Testing a local energy checked on a grid for a particle on the 3-sphere

(a) A particle on the unit 3-sphere has H = −∇² + V with V = 2 cos θ + cos²θ (ħ²/2m = 1), where θ is the angle from a pole. E₀ is its lowest energy. The ground state has no node, so work among functions of θ alone. Here ∇²ψ = ψ″ + 2ψ′ cot θ, with weight sin²θ. With c = cos θ ∈ [−1, 1], V = c² + 2c. Let C be the least value of Hξ/ξ at c = −1, 0 and 1, where ξ > 0 has −ξ′/ξ = −(1/3) sin θ. Prove or refute the claim E₀ ≥ C.
(b) As in (a), with V = 2 cos θ + 10 cos²θ (which becomes 10c² + 2c) and −ξ′/ξ = −2c sin θ.
(c) As in (a), with V = 2 cos θ + 16 cos²θ (which becomes 16c² + 2c) and −ξ′/ξ = −3c sin θ.

Bounds are rounded outwards (lower ones down, upper ones up), and in the proof C is rounded towards E₀. Gaps and percentages come from the rounded numbers as printed.

(a) The local energy is c² + 2c + (−c) − (1/9 − c²/9) = 10c²/9 + c − 1/9, with the values
  c = −1: 10/9 − 1 − 1/9 = 0
  c = 0: −1/9
  c = 1: 10/9 + 1 − 1/9 = 2
so C = −1/9 < −0.1111. But at c = −1/2 it is 5/18 − 1/2 − 1/9 = −1/3, which is lower, so Barta's inequality with ξ does not give C.

For real W(θ), integrating ‖ψ′ + Wψ‖² by parts gives H = A†A + U, with A = d/dθ + W and U = V + div W − W², where div W = W′ + 2W cot θ. As A†A ≥ 0, E₀ ≥ inf U, and a number lies under U if the difference can be written with no negative term. With W = (bc + a) sin θ, U = b²c⁴ + 2abc³ + (a² − b² + 4b + 1)c² + (−2ab + 3a + 2)c − a² − b, and inf U is largest near a = −0.566 and b = −0.255. For W = (−c/4 − 9/16) sin θ,
  div W = −c² − 27c/16 + 1/4 and W² = −c⁴/16 − 9c³/32 − 65c²/256 + 9c/32 + 81/256
  U = c⁴/16 + 9c³/32 + 65c²/256 + c/32 − 17/256
  U + 3/40 = (5/176)(c + 11/20)² + c²(c + 1)(c/16 + 7/32) + 19c²/2816 ≥ 0
so E₀ ≥ −3/40 = −0.075. That exceeds C, so the claim is true here.

Upper bound. The mean energy of any trial state is at least E₀. Take ψ = 1 − 7c/12, so that ψ′ = (7/12) sin θ. Averaging over the normalized measure, ⟨cⁿ⁺²⟩/⟨cⁿ⟩ = (n + 1)/(n + 4) and odd moments vanish, so ⟨c²⟩ = 1/4 and ⟨c⁴⟩ = 1/8. Then
  norm = ⟨49c²/144 − 7c/6 + 1⟩ = 49/576 + 1 = 625/576
  kinetic = ⟨−49c²/144 + 49/144⟩ = −49/576 + 49/144 = 49/192
  potential = ⟨49c⁴/144 − 35c³/72 − 4c²/3 + 2c⟩ = 49/1152 − 1/3 = −335/1152
and E₀ ≤ (49/192 − 335/1152)/(625/576) = −41/1250 = −0.0328.

So −0.0750 ≤ E₀ ≤ −0.0328, a gap of 4.4% of the zero-point energy (0.967). Numerically (uncertified) E₀ ≈ −0.03344. On the same scale the lower bound misses it by 4.3%, and the upper by 0.066%. C ≈ −0.11111 lies below the numerical E₀ by 8.0% of that scale.

(b) The local energy is 10c² + 2c + (2 − 8c²) − (4c² − 4c⁴) = 4c⁴ − 2c² + 2c + 2, with the values
  c = −1: 4 − 2 − 2 + 2 = 2
  c = 0: 2
  c = 1: 4 − 2 + 2 + 2 = 6
so C = 2. But at c = −1/2 it is 1/4 − 1/2 − 1 + 2 = 3/4, which is lower, so Barta's inequality with ξ does not give C.

Take ψ = 1 − c/6 − 2c²/3, so that ψ′ = (4c/3 + 1/6) sin θ. Averaging over the normalized measure, ⟨cⁿ⁺²⟩/⟨cⁿ⟩ = (n + 1)/(n + 4) and odd moments vanish, so ⟨c²⟩ = 1/4, ⟨c⁴⟩ = 1/8 and ⟨c⁶⟩ = 5/64. Then
  norm = ⟨4c⁴/9 + 2c³/9 − 47c²/36 − c/3 + 1⟩ = 1/18 − 47/144 + 1 = 35/48
  kinetic = ⟨−16c⁴/9 − 4c³/9 + 7c²/4 + 4c/9 + 1/36⟩ = −2/9 + 7/16 + 1/36 = 35/144
  potential = ⟨40c⁶/9 + 28c⁵/9 − 227c⁴/18 − 107c³/18 + 28c²/3 + 2c⟩ = 25/72 − 227/144 + 7/3 = 53/48
and E₀ ≤ (35/144 + 53/48)/(35/48) = 194/105 < 1.848. That is less than C, so the claim is false.

A valid lower bound. With W = (bc + a) sin θ, U = b²c⁴ + 2abc³ + (a² − b² + 4b + 10)c² + (−2ab + 3a + 2)c − a² − b, and inf U is largest near a = −0.321 and b = −1.86. For W = (−29c/16 − 5/16) sin θ,
  div W = −29c²/4 − 15c/16 + 29/16 and W² = −841c⁴/256 − 145c³/128 + 51c²/16 + 145c/128 + 25/256
  U = 841c⁴/256 + 145c³/128 − 7c²/16 − 9c/128 + 439/256
  U − 1077/640 = (c + 2/5)²[(841/256)(c − 33/145)² + 61/3200] + (281/6400)(c + 1/5)² ≥ 0
so E₀ ≥ 1077/640 > 1.682.

So 1.682 ≤ E₀ ≤ 1.848, a gap of 8.6% of the zero-point energy (1.92). Numerically (uncertified) E₀ ≈ 1.8160. On the same scale the lower bound misses it by 7.0%, and the upper by 1.7%. C = 2 lies above the numerical E₀ by 9.6% of that scale.

(c) The local energy is 16c² + 2c + (3 − 12c²) − (9c² − 9c⁴) = 9c⁴ − 5c² + 2c + 3, with the values
  c = −1: 9 − 5 − 2 + 3 = 5
  c = 0: 3
  c = 1: 9 − 5 + 2 + 3 = 9
so C = 3. But at c = −1/2 it is 9/16 − 5/4 − 1 + 3 = 21/16, which is lower, so Barta's inequality with ξ does not give C.

Take ψ = 1 − c/5 − 4c²/5, so that ψ′ = (8c/5 + 1/5) sin θ. Averaging over the normalized measure, ⟨cⁿ⁺²⟩/⟨cⁿ⟩ = (n + 1)/(n + 4) and odd moments vanish, so ⟨c²⟩ = 1/4, ⟨c⁴⟩ = 1/8 and ⟨c⁶⟩ = 5/64. Then
  norm = ⟨16c⁴/25 + 8c³/25 − 39c²/25 − 2c/5 + 1⟩ = 2/25 − 39/100 + 1 = 69/100
  kinetic = ⟨−64c⁴/25 − 16c³/25 + 63c²/25 + 16c/25 + 1/25⟩ = −8/25 + 63/100 + 1/25 = 7/20
  potential = ⟨256c⁶/25 + 32c⁵/5 − 608c⁴/25 − 238c³/25 + 76c²/5 + 2c⟩ = 4/5 − 76/25 + 19/5 = 39/25
and E₀ ≤ (7/20 + 39/25)/(69/100) = 191/69 < 2.77. That is less than C, so the claim is false.

A valid lower bound. With W = (bc + a) sin θ, U = b²c⁴ + 2abc³ + (a² − b² + 4b + 16)c² + (−2ab + 3a + 2)c − a² − b, and inf U is largest near a = −0.260 and b = −2.64. For W = (−8c/3 − 1/4) sin θ,
  div W = −32c²/3 − 3c/4 + 8/3 and W² = −64c⁴/9 − 4c³/3 + 1015c²/144 + 4c/3 + 1/16
  U = 64c⁴/9 + 4c³/3 − 247c²/144 − c/12 + 125/48
  U − 1790/729 = (c + 5/12)²[(64/9)(c − 31/96)² + 83/720] + 133c²/6480 ≥ 0
so E₀ ≥ 1790/729 > 2.45.

So 2.45 ≤ E₀ ≤ 2.77, a gap of 12% of the zero-point energy (2.73). Numerically (uncertified) E₀ ≈ 2.671. On the same scale the lower bound misses it by 8.1%, and the upper by 3.6%. C = 3 lies above the numerical E₀ by 12% of that scale.